Anticommuting sets for the transverse-field Ising model on an infinite chain of corner-sharing tetrahedra

Each site has a spin ½ with Pauli matrices X, Y, Z, and a string is a product of these. H is the sum of h over all shifts of the site numbers by multiples of 3. Enclose the ground-state energy per cell, e₀, for
  (a) h = −3Z₁Z₂ − 2Z₁Z₃ − 2Z₁Z₄ − 3Z₂Z₃ − 4Z₂Z₄ − 3Z₃Z₄ − 5X₁ − 2X₂ − 2X₃
  (b) h = −2Z₁Z₂ − 2Z₁Z₃ − 3Z₁Z₄ − 2Z₂Z₃ − 2Z₂Z₄ − 2Z₃Z₄ − 3X₁ − X₂ − X₃
  (c) h = −4Z₁Z₂ − 4Z₁Z₃ − Z₁Z₄ − 2Z₂Z₃ − 4Z₂Z₄ − 4Z₃Z₄ − 5X₁ − 5X₂ − 5X₃

Bounds are rounded outwards (lower ones down, upper ones up). Percentages come from the rounded numbers as printed.

(a) Giving each term its own lowest eigenvalue, e₀ ≥ −26. After averaging the state over shifts, a string and its shifts have the same mean. These terms anticommute:
  Z₁Z₂ with X₁, X₂
  Z₁Z₃ with X₁, X₃
  Z₁Z₄ with X₁, X₄
  Z₂Z₃ with X₂, X₃
  Z₂Z₄ with X₂, X₄
  Z₃Z₄ with X₃, X₄
A sum Σ aP of mutually anticommuting strings squares to Σ a², so it is at least −√(Σ a²). Splitting the terms into such groups,
  −2X₂ − 3Z₁Z₂ ≥ −√(4 + 9) = −√13
  −2X₃ − 3Z₂Z₃ ≥ −√(4 + 9) = −√13
  −5X₄ − 4Z₂Z₄ ≥ −√(25 + 16) = −√41
  −2Z₁Z₃ − 2Z₁Z₄ − 3Z₃Z₄ ≥ −7 (term by term)
and e₀ ≥ −7 − 2√13 − √41 ≥ −20.6143.

Putting a = ⟨P⟩ gives Σ⟨P⟩² ≤ 1 on any such set. These inequalities can be added with weights, even where the sets overlap. The weighted sets
  3 × {Z₁Z₂, X₁}
  2 × {Z₁Z₃, X₁}
  2 × {Z₂Z₃, X₂}
  1 × {Z₂Z₃, X₃}
  2 × {Z₁Z₄, X₁}
  2 × {Z₂Z₄, X₂}
  2 × {Z₂Z₄, X₄}
  3 × {Z₃Z₄, X₃}
add up to 3⟨Z₁Z₂⟩² + 2⟨Z₁Z₃⟩² + 2⟨Z₁Z₄⟩² + 3⟨Z₂Z₃⟩² + 4⟨Z₂Z₄⟩² + 3⟨Z₃Z₄⟩² + 9⟨X₁⟩² + 4⟨X₂⟩² + 4⟨X₃⟩² ≤ 17. By Cauchy–Schwarz, with each squared coupling divided by its coefficient in that sum,
  ⟨h⟩² ≤ 17·(9/3 + 4/2 + 4/2 + 9/3 + 16/4 + 9/3 + 25/9 + 4/4 + 4/4) = 3332/9,
so e₀ ≥ −14√17/3 ≥ −19.2412.

For an upper bound, take these blocks side by side (unnormalized, with Z = 1 on ↑), repeated every three sites:
  6|↑⟩ + |↓⟩ on site 1, with ⟨X₁⟩ = 12/37, ⟨Z₁⟩ = 35/37
  7|↑⟩ + |↓⟩ on site 2, with ⟨X₂⟩ = 7/25, ⟨Z₂⟩ = 24/25
  7|↑⟩ + |↓⟩ on site 3, with ⟨X₃⟩ = 7/25, ⟨Z₃⟩ = 24/25
A term's mean is the product of its parts' means in the blocks. This gives ⟨h⟩ = −3·(35/37)·(24/25) − 2·(35/37)·(24/25) − 2·(35/37)·(35/37) − 3·(24/25)·(24/25) − 4·(24/25)·(35/37) − 3·(24/25)·(35/37) − 5·(12/37) − 2·(7/25) − 2·(7/25) ≤ −18.1933.

Hence −19.2412 ≤ e₀ ≤ −18.1933, a gap of 5.8% of the trial energy's depth below the spectrum's mean (at 0). A ring of 12 sites gives −18.234 (uncertified).

(b) Term by term, e₀ ≥ −18. Grouping the terms,
  −3X₁ − 3Z₁Z₄ ≥ −√(9 + 9) = −3√2
  −X₂ − 2Z₁Z₂ ≥ −√(1 + 4) = −√5
  −X₃ − 2Z₁Z₃ ≥ −√(1 + 4) = −√5
  −2Z₂Z₃ − 2Z₂Z₄ − 2Z₃Z₄ ≥ −6 (term by term)
and e₀ ≥ −6 − 3√2 − 2√5 ≥ −14.7148.

The weighted sets
  2 × {Z₁Z₂, X₁}
  2 × {Z₁Z₃, X₁}
  1 × {Z₂Z₃, X₂}
  1 × {Z₂Z₃, X₃}
  3 × {Z₁Z₄, X₁}
  1 × {Z₂Z₄, X₂}
  1 × {Z₂Z₄, X₄}
  2 × {Z₃Z₄, X₃}
add up to 2⟨Z₁Z₂⟩² + 2⟨Z₁Z₃⟩² + 3⟨Z₁Z₄⟩² + 2⟨Z₂Z₃⟩² + 2⟨Z₂Z₄⟩² + 2⟨Z₃Z₄⟩² + 8⟨X₁⟩² + 2⟨X₂⟩² + 3⟨X₃⟩² ≤ 13. By Cauchy–Schwarz,
  ⟨h⟩² ≤ 13·(4/2 + 4/2 + 9/3 + 4/2 + 4/2 + 4/2 + 9/8 + 1/2 + 1/3) = 4667/24,
so e₀ ≥ −13.9449.

For an upper bound, take the state, repeated every three sites:
  |↑↓↓⟩ + |↓↑↓⟩ + |↓↓↑⟩ + 7|↓↓↓⟩ on sites 2, 3 and 4, with ⟨X₂⟩ = ⟨X₃⟩ = ⟨X₄⟩ = 7/26, ⟨Z₂⟩ = ⟨Z₃⟩ = ⟨Z₄⟩ = −25/26, ⟨Z₂Z₃⟩ = ⟨Z₂Z₄⟩ = ⟨Z₃Z₄⟩ = 12/13
This gives ⟨h⟩ = −2·(−25/26)·(−25/26) − 2·(−25/26)·(−25/26) − 3·(−25/26)·(−25/26) − 2·(12/13) − 2·(12/13) − 2·(12/13) − 3·(7/26) − 7/26 − 7/26 = −9029/676 ≤ −13.3565.

Hence −13.9449 ≤ e₀ ≤ −13.3565, a gap of 4.4% of the trial energy's depth below the spectrum's mean (at 0). A ring of 12 sites gives −13.489.

(c) Term by term, e₀ ≥ −34. Grouping the terms,
  −5X₁ − 4Z₁Z₂ ≥ −√(25 + 16) = −√41
  −5X₂ − 4Z₂Z₄ ≥ −√(25 + 16) = −√41
  −5X₃ − 4Z₁Z₃ ≥ −√(25 + 16) = −√41
  −2Z₂Z₃ − Z₁Z₄ − 4Z₃Z₄ ≥ −7 (term by term)
and e₀ ≥ −7 − 3√41 ≥ −26.2094.

The weighted sets
  4 × {Z₁Z₂, X₁}
  2 × {Z₁Z₃, X₁}
  2 × {Z₁Z₃, X₃}
  2 × {Z₂Z₃, X₂}
  1 × {Z₁Z₄, X₁}
  4 × {Z₂Z₄, X₂}
  4 × {Z₃Z₄, X₃}
add up to 4⟨Z₁Z₂⟩² + 4⟨Z₁Z₃⟩² + ⟨Z₁Z₄⟩² + 2⟨Z₂Z₃⟩² + 4⟨Z₂Z₄⟩² + 4⟨Z₃Z₄⟩² + 7⟨X₁⟩² + 6⟨X₂⟩² + 6⟨X₃⟩² ≤ 19. By Cauchy–Schwarz,
  ⟨h⟩² ≤ 19·(16/4 + 16/4 + 1 + 4/2 + 16/4 + 16/4 + 25/7 + 25/6 + 25/6) = 12331/21,
so e₀ ≥ −24.2321.

For an upper bound, take these blocks side by side, repeated every three sites:
  6|↑⟩ + |↓⟩ on site 1, with ⟨X₁⟩ = 12/37, ⟨Z₁⟩ = 35/37
  4|↑⟩ + |↓⟩ on site 2, with ⟨X₂⟩ = 8/17, ⟨Z₂⟩ = 15/17
  4|↑⟩ + |↓⟩ on site 3, with ⟨X₃⟩ = 8/17, ⟨Z₃⟩ = 15/17
This gives ⟨h⟩ = −4·(35/37)·(15/17) − 4·(35/37)·(15/17) − (35/37)·(35/37) − 2·(15/17)·(15/17) − 4·(15/17)·(35/37) − 4·(15/17)·(35/37) − 5·(12/37) − 5·(8/17) − 5·(8/17) ≤ −22.1339.

Hence −24.2321 ≤ e₀ ≤ −22.1339, a gap of 9.5% of the trial energy's depth below the spectrum's mean (at 0). A ring of 12 sites gives −22.187.